An off-centre donor in a parabolic well

The confinement has ω_z = 0.25. In effective atomic units and without spin, H = ½p² + 0.03125(z − 4)² − 1/r. Enclose E, the lowest level with L_z = m = 1, in the 3D continuum.

Bounds, including intermediate ones, are rounded outwards (lower ones down, upper ones up). Gaps and percentages come from the printed numbers.

Expanded, H = H₀ − 1/r with H₀ = ½p² + 0.03125z² − 0.25z + 0.5. Its spectrum in the sector starts at E₀ = 0.5·0.25 = 0.125.

Dropping the harmonic terms leaves the Coulomb level n = 2, so E ≥ −1/8. Giving 0.43p² to the attraction puts its level n = 2 at −0.125/0.86. Then H₀ − 0.43p² starts at 0.125·√0.14 ≥ 0.0467. Together, E ≥ −0.0987. From above, the trial function r e^(−λr) with nℓ = 2p has ⟨H⟩ = 0.5λ² − 0.5λ + 0.5 + (3/64)/λ², and λ = 0.74 gives E ≤ 0.4895.

To prove E ≥ ε, show that H − ε has no negative eigenvalue. For a share t of the kinetic energy, write H − ε = [t(p² + λ²)/2 − 1/r] + W. The bracket is diagonal in the Sturmians, which are Coulomb functions with the common exponent λ and ⟨1/r⟩ = 1. Its entries are tλn − 1, with n = radial nodes + ℓ + 1, so only the first few are negative. If W ≥ 0, then W ≥ WP(PWP)⁻¹PW for any projector P (Aronszajn), and with P on a few Sturmians that leaves a finite matrix. For one function φ, with w = ⟨s, Wφ⟩ on each Sturmian s, the determinant changes sign, so that one negative eigenvalue is lifted, if ⟨φ, Wφ⟩ + Σw²/(tλn − 1) < 0. Sturmians left out of a table have w = 0.

Take t = 0.71, λ = 0.6 and ε = −0.061. Then H₀ − 0.355p² starts at 0.125·√0.29 ≥ 0.067314. That is at least ε + tλ²/2 = 0.0668, so W ≥ 0. For the single Sturmian φ with nℓ = 2p,
  Wφ = [0.348/r + 0.381 + 0.03125z² − 0.25z]φ.
The table has each operator's element between s and φ at λ = 1. By scaling, w is their sum with the weights 0.381/0.6 = 0.635, 0.03125/0.6³ ≈ 0.14468 and −0.25/0.6² ≈ −0.69444, plus 0.348 for s = φ.
s (nℓ) | overlap | z² | z | w | tλn − 1 | w²/(tλn − 1)
2p | 2 | 3 | 0 | 2.052 | −0.148 | −28.45
3p | −1 | −9/2 | 0 | −1.286 | 0.278 | 5.949
3d | 0 | 0 | 3 | −2.083 | 0.278 | 15.61
4p | 0 | 9√10/10 | 0 | 0.4118 | 0.704 | 0.2409
4d | 0 | 0 | −√6/2 | 0.8505 | 0.704 | 1.027
4f | 0 | 8√15/5 | 0 | 0.8965 | 0.704 | 1.142
5p | 0 | −3√5/10 | 0 | −0.09705 | 1.13 | 0.0083
5f | 0 | −2√30/5 | 0 | −0.3170 | 1.13 | 0.08893
The last column and ⟨φ, Wφ⟩ = 2.052 add up to −2.3 < 0. That lifts the bracket's only negative entry, so E ≥ −0.061.

Now P takes all Sturmians with n ≤ N. The upper bound is Rayleigh–Ritz's in the same shells, with its own λ, and both are checked in interval arithmetic.
N | functions | λ | t | lower | upper | gap/binding | seconds, given λ
2 | 1 | 0.6 | 0.71 | −0.061 | 0.49 | 5.4 | 0.01
3 | 3 | 0.7 | 0.47 | −0.025 | 0.14 | 1.6 | 0.01
4 | 6 | 0.85 | 0.3 | −0.004 | 0.061 | 0.64 | 0.01
6 | 15 | 0.6 | 0.46 | 0.009 | 0.037 | 0.28 | 0.01
8 | 28 | 0.6 | 0.44 | 0.0143 | 0.0286 | 0.14 | 0.01
11 | 55 | 0.8 | 0.27 | 0.0200 | 0.0246 | 0.045 | 0.02
15 | 105 | 1.2 | 0.13 | 0.02299 | 0.02362 | 0.0062 | 0.03
21 | 210 | 1.2 | 0.129 | 0.023465 | 0.0235110 | 4.5e-4 | 0.2
29 | 406 | 1.5 | 0.085 | 0.0235046 | 0.02350607 | 1.4e-5 | 0.3
37 | 666 | 1.5 | 0.085 | 0.023505891 | 0.023505929 | 3.7e-7 | 0.8
The binding energy obeys 0.101494071 ≤ E₀ − E ≤ 0.101494109, and relative gaps use its lower end. The earlier lower bounds fall short of the best upper one by 146% (free atom), 120% (shared kinetic energy) and 83% (one-function projection).

Keeping only the lowest angular momenta, at N = 21 and the same λ, with t searched afresh:
max ℓ | its weight in ψ at N = 37 (uncertified) | lower | upper
1 | 0.4132 | −0.11 | 0.49
2 | 0.4271 | −0.056 | 0.13
3 | 0.0613 | −0.017 | 0.051
4 | 0.0488 | −0.004 | 0.046
5 | 0.0297 | 0.004 | 0.0327

The best Ritz function's moments (uncertified), with the first trial's in brackets, are ⟨1/r⟩ ≈ 0.154 (0.370), ⟨x² + y²⟩ ≈ 43.8 (11.0), ⟨z²⟩ ≈ 16.1 (2.74) and ⟨z⟩ ≈ 3.75 (0).

Varying the offset, which leaves E₀ the same:
offset | binding at least | at most
0.4 | 0.16968 | 0.16970
2.4 | 0.13331 | 0.13332
4 | 0.10149 | 0.10150
5.2 | 0.08589 | 0.08591

The sector's lowest level of H + gz is concave in g, and its slope is the mean ⟨z⟩. So the chords between lower bounds at ±g and E ≤ 0.023505929 enclose that mean.
g | lower at g | lower at −g | mean ≥ | ≤
0.07 | 0.243351433 | −0.280969137 | 3.1 | 4.4
0.007 | 0.049329270 | −0.003165780 | 3.68 | 3.82
0.0008 | 0.026500112 | 0.020500590 | 3.742 | 3.757